Quantum bond vibrations in a C₁₂H₆ skeleton with one four-membered ring, two five-membered rings and one six-membered ring

In a Su–Schrieffer–Heeger model without Coulomb terms, 12 π electrons in all, each of spin ½, move on 12 carbon atoms, bonded along 1–2–3–4–5–6–7–1, 2–5, 3–12–11–10–9–4, 6–8–9. The one-electron matrix h has −t on each of the 15 bonds, and each t is the coordinate of its own untruncated oscillator, with the potential (t − 1)²/κ and the quantum ω. In units of an unstrained bond's hopping, κ = 0.8 and ω = 0.1. Enclose the ground energy E, counted from the free oscillators' zero-point energy.

Bounds are rounded outwards (lower ones down, upper ones up), and both terms of a bond's energy are rounded so as to lower it. The tables' gaps come from the printed numbers.

At t = 1, det(x + h) = x(x¹¹ − 15x⁹ + 79x⁷ − 4x⁶ − 182x⁵ + 22x⁴ + 178x³ − 36x² − 55x + 16). The occupied Hückel levels are −2.658, −1.774, −1.621, −1.188, −0.650, −0.327, which before rounding give −16.435. A Lewis structure that doubles 1–7, 2–5, 3–12, 4–9, 6–8, 10–11, at t = 1.8, gives E ≤ −6·2.8 = −16.8.

At any geometry the electrons' energy is at least −tr|X|, with X = h − μ, and tr|X| ≤ tr(A + XA⁻¹X)/2 for every matrix A > 0. That is quadratic in the t's, so H lies above a set of softened harmonic oscillators. For μ = 0 and a diagonal A, each atom adds −A/2. A bond gains −ct², with c the mean of 1/A on its two atoms, and its ground energy is −c/(1 − κc) + (ω/2)(√(1 − κc) − 1).
A = 2.4, as in McClelland's bound, gives E ≥ −12·1.2 − 15(0.625 + 0.0092) = −23.913. Better, take A = 2.2 on the six atoms with two bonds and 2.6 on the six atoms with three bonds:
three bonds of type 2–2: c = 5/11, 1 − κc = 7/11, energy −0.7143 − 0.0102
six bonds of type 2–3: c = 60/143, 1 − κc = 95/143, energy −0.6316 − 0.0093
six bonds of type 3–3: c = 5/13, 1 − κc = 9/13, energy −0.5556 − 0.0084
So E ≥ −(6·2.2 + 6·2.6)/2 − 3·0.7245 − 6·0.6409 − 6·0.564 = −23.8029.

From above, relaxing the bonds to t = 1 + κp, with p the bond order, moves the levels to −3.73, −2.69, −2.25, −1.75, −1.02, −0.68, at an elastic cost of 4.000. From the unrounded levels, that determinant gives E ≤ −20.250, and mixing in states with one phonon and one electron–hole pair gives E ≤ −20.313 (30 ms). The unrounded levels' HOMO–LUMO gap goes from 0.327 to 0.831. The tables give upper minus lower bound relative to the upper bound's gain over Hückel, here 3.878. The choice A = |X|, with μ at the Fermi level, makes the inequality exact at one geometry. At the relaxed one its diagonal is 1.96, 2.02, 2.18, 2.04, 1.99, 2.25, 1.85, 1.74, 2.29, 1.95, 2.02, 1.97. The first two rows are worked above, and the last bound is a separate certificate with a full matrix A.
A | E ≥ | gap
a number | −23.913 | 93%
by number of bonds | −23.8029 | 90%
|X| with every t ≈ 1.43 | no bound: the oscillators are unstable | undefined
|X| at the relaxed geometry | no bound: the oscillators are unstable | undefined
optimized (90 ms) | −20.609 | 7.6%

The optimized A leaves frequencies of 0.10, 0.39, 0.42, 0.49, 0.54, 0.57, 0.57, 0.62, 0.67, 0.69, 0.75, 0.77, 0.80, 0.80, 0.84 times ω. Against the determinant it loses 0.359, 17% of that in the potential's minimum and 83% in zero-point energy, while the phonon admixture gains 0.063. Uncertified:
bonds | Hückel p | relaxed t | mean t in the lower bound
1–2 | 0.61 | 1.35 | 1.44
1–7 | 0.68 | 1.67 | 1.58
2–3 | 0.34 | 1.15 | 1.24
2–5 | 0.46 | 1.60 | 1.40
3–4 | 0.48 | 1.47 | 1.39
3–12 | 0.69 | 1.57 | 1.54
4–5 | 0.42 | 1.12 | 1.28
4–9 | 0.51 | 1.52 | 1.43
5–6 | 0.56 | 1.38 | 1.40
6–7 | 0.49 | 1.28 | 1.35
6–8 | 0.55 | 1.59 | 1.50
8–9 | 0.56 | 1.31 | 1.39
9–10 | 0.54 | 1.44 | 1.45
10–11 | 0.72 | 1.58 | 1.56
11–12 | 0.60 | 1.47 | 1.48

one change | range of relaxed t | E ≥, relaxed A | E ≥, optimized A | E ≤ | gap
ω = 0.03 | as above | unstable | −20.397 | −20.270 | 3.3%
ω = 0.3 | as above | unstable | −21.165 | −20.418 | 19%
ω = 0.5 | as above | unstable | −21.651 | −20.505 | 28%
ω = 1 | as above | unstable | −22.710 | −20.678 | 48%
κ = 0.1 | 1.03 to 1.07 | −16.963 | −16.961 | −16.914 | 9.8%
κ = 0.2 | 1.06 to 1.15 | −17.491 | −17.483 | −17.393 | 9.4%
κ = 0.3 | 1.09 to 1.22 | −18.020 | −18.002 | −17.872 | 9.0%
κ = 1.2 | 1.12 to 2.06 | unstable | −22.741 | −22.363 | 6.4%
κ = 1.5 | 1.13 to 2.36 | unstable | −24.362 | −23.939 | 5.6%